Lower bounds from smaller clusters, for charges (−2, +3, +2, −2) of masses (5, 1.5, 1.5, 1) in a plane

Four point charges move in a continuous plane, with H = Σ pᵢ²/2mᵢ + Σᵢ<ⱼ qᵢqⱼ/rᵢⱼ and ħ = 1. Particles 1 to 4 have charges −2, +3, +2, −2 and masses 5, 1.5, 1.5, 1. E is the bottom of the spectrum, at zero total momentum. Labels such as 12 name groups of particles. Bound E by splitting H.

Bounds are rounded outwards (lower ones down, upper ones up). Gaps, and percentages of them, come from the printed numbers.

If H is split into pieces, E is at least the sum of their ground energies. An attraction −g/r with kinetic energy νk²/2, where the momentum k is conjugate to the separation, has the ground energy −2g²/ν. An isolated pair has ν = 1/mᵢ + 1/mⱼ:
attracting pairs | g | ν | energy alone
12 | 6 | 13/15 | −83.08
13 | 4 | 13/15 | −36.92
24 | 6 | 5/3 | −43.2
34 | 4 | 5/3 | −19.2

Drop the repulsions (14, 23) and divide each particle's kinetic energy equally among its attractions. Rounded down, the pairs get ν₁₂ = ν₁₃ = 13/30; ν₂₄ = ν₃₄ = 5/6, so E ≥ −2[36/(13/30) + 16/(13/30) + 36/(5/6) + 16/(5/6)] = −364.80. Better, particle 1 gives 0.63 to 12 and 0.37 to 13; 2 gives 0.95 to 12 and 0.05 to 24; 3 gives 0.65 to 13 and 0.35 to 34; 4 gives 0.73 to 24 and 0.27 to 34. Then ν₁₂ = 0.7593; ν₁₃ = 0.5073; ν₂₄ = 0.7633; ν₃₄ = 0.5033, and E ≥ −2[36/0.7593 + 16/0.5073 + 36/0.7633 + 16/0.5033] ≥ −315.82.

At zero total momentum p₁ can be eliminated, and any combination Σcₙpₙ with cⱼ − cᵢ = 1 (and c₁ = 0) is conjugate to the separation of i and j. A semidefinite program picks
k₁₂ = p₂ + 0.224p₃ + 0.445p₄, ν₁₂ = 0.778
k₁₃ = 0.137p₂ + p₃ + 0.32p₄, ν₁₃ = 0.665
k₂₄ = −0.244p₂ + 0.132p₃ + 0.756p₄, ν₂₄ = 1.175
k₃₄ = 0.08p₂ − 0.405p₃ + 0.595p₄, ν₃₄ = 0.862
To three decimals, Σνk² is 0.866p₂² + 0.866p₃² + 1.199p₄² + 0.399p₂·p₃ + 0.399p₂·p₄ + 0.4p₃·p₄, and twice the kinetic energy is 0.867p₂² + 0.867p₃² + 1.2p₄² + 0.4p₂·p₃ + 0.4p₂·p₄ + 0.4p₃·p₄. Unrounded, the latter minus the former is positive semidefinite. So E ≥ −2[36/0.778 + 16/0.665 + 36/1.175 + 16/0.862] ≥ −239.07.

A triple can also keep part of a repulsion. Each takes a positive part of the kinetic form, which fixes its three ν (rounded here, with their shares of the isolated values; the rest of each is spent in triples that lack that pair). Its energy is at least inf (hφ)/φ for its Hamiltonian h and any φ > 0 (Barta). Here log φ is a polynomial of 255 terms in compactified distances, and Bernstein expansions verify the infimum. With optimized shares:
123: potential −3.18/r₁₂ − 3.88/r₁₃ + 4.08/r₂₃, with ν₁₂ = 0.4371 (50%), ν₁₃ = 0.6602 (76%), ν₂₃ = 0.5150 (39%). Its pair 12 alone would have −46.27, and the triple is above −48.566.
124: potential −2.82/r₁₂ − 4.32/r₂₄ + 3.88/r₁₄, with ν₁₂ = 0.4239 (49%), ν₂₄ = 0.9734 (58%), ν₁₄ = 0.2846 (24%). Its pair 24 alone would have −38.34, and the triple is above −43.705.
134: potential −0.12/r₁₃ − 0.28/r₃₄ + 0.12/r₁₄, with ν₁₃ = 0.03903 (4.5%), ν₃₄ = 0.09666 (5.8%), ν₁₄ = 0.01726 (1.4%). Its pair 34 alone would have −1.622, and the triple is above −1.890.
234: potential −1.68/r₂₄ − 3.72/r₃₄ + 1.92/r₂₃, with ν₂₄ = 0.5809 (35%), ν₃₄ = 1.2470 (75%), ν₂₃ = 0.1878 (14%). Its pair 34 alone would have −22.19, and the triple is above −25.407, by a smaller φ of 71 terms.
So E ≥ −48.566 − 43.705 − 1.890 − 25.407 ≥ −119.57.

From above, 200 correlated Gaussians give E ≤ −105.73, in ball arithmetic. Relative to that energy:
pieces | E ≥ | gap | seconds
pairs, equal shares | −364.80 | 245% | –
pairs, tuned shares | −315.82 | 199% | –
pairs, mixed momenta | −239.07 | 126% | 0.04
triples | −119.57 | 13% | 210
Thus −119.57 ≤ E ≤ −105.73, from the row for triples. Triples close 90% of the gap that pairs leave.

The rest is uncertified. The triples' own trial energies add up to −116.19, so up to about 24% of their gap comes from bounding them, and the rest from the splitting. With the repulsions dropped, the best triples would give about −230. In the Gaussian state the repulsion is 28.0 (14) and 33.2 (23), or 46% of the pairs' gap of 133.34. Each triple's mean in that state exceeds its bound. The last column is the loss, relative to |E|, of the best splitting without that triple and its copies.
triple | mean | excess, over all copies | loss without it
123 | −44.697 | 3.869 | 23%
124 | −39.227 | 4.478 | 27%
134 | −1.355 | 0.535 | under 0.5%
234 | −20.452 | 4.955 | 12%

The relaxations' optimal ⟨1/r⟩, beside the Gaussian state's:
pairs | coupling | pairs' optimum | triples' optimum | Gaussians
12 | −6 | 30.8 | 23 | 25.7
13 | −4 | 24.1 | 12 | 7.48
14 | +4 | dropped | 6.5 | 7.01
23 | +6 | dropped | 5.9 | 5.53
24 | −6 | 20.4 | 11 | 8.78
34 | −4 | 18.6 | 11 | 8.99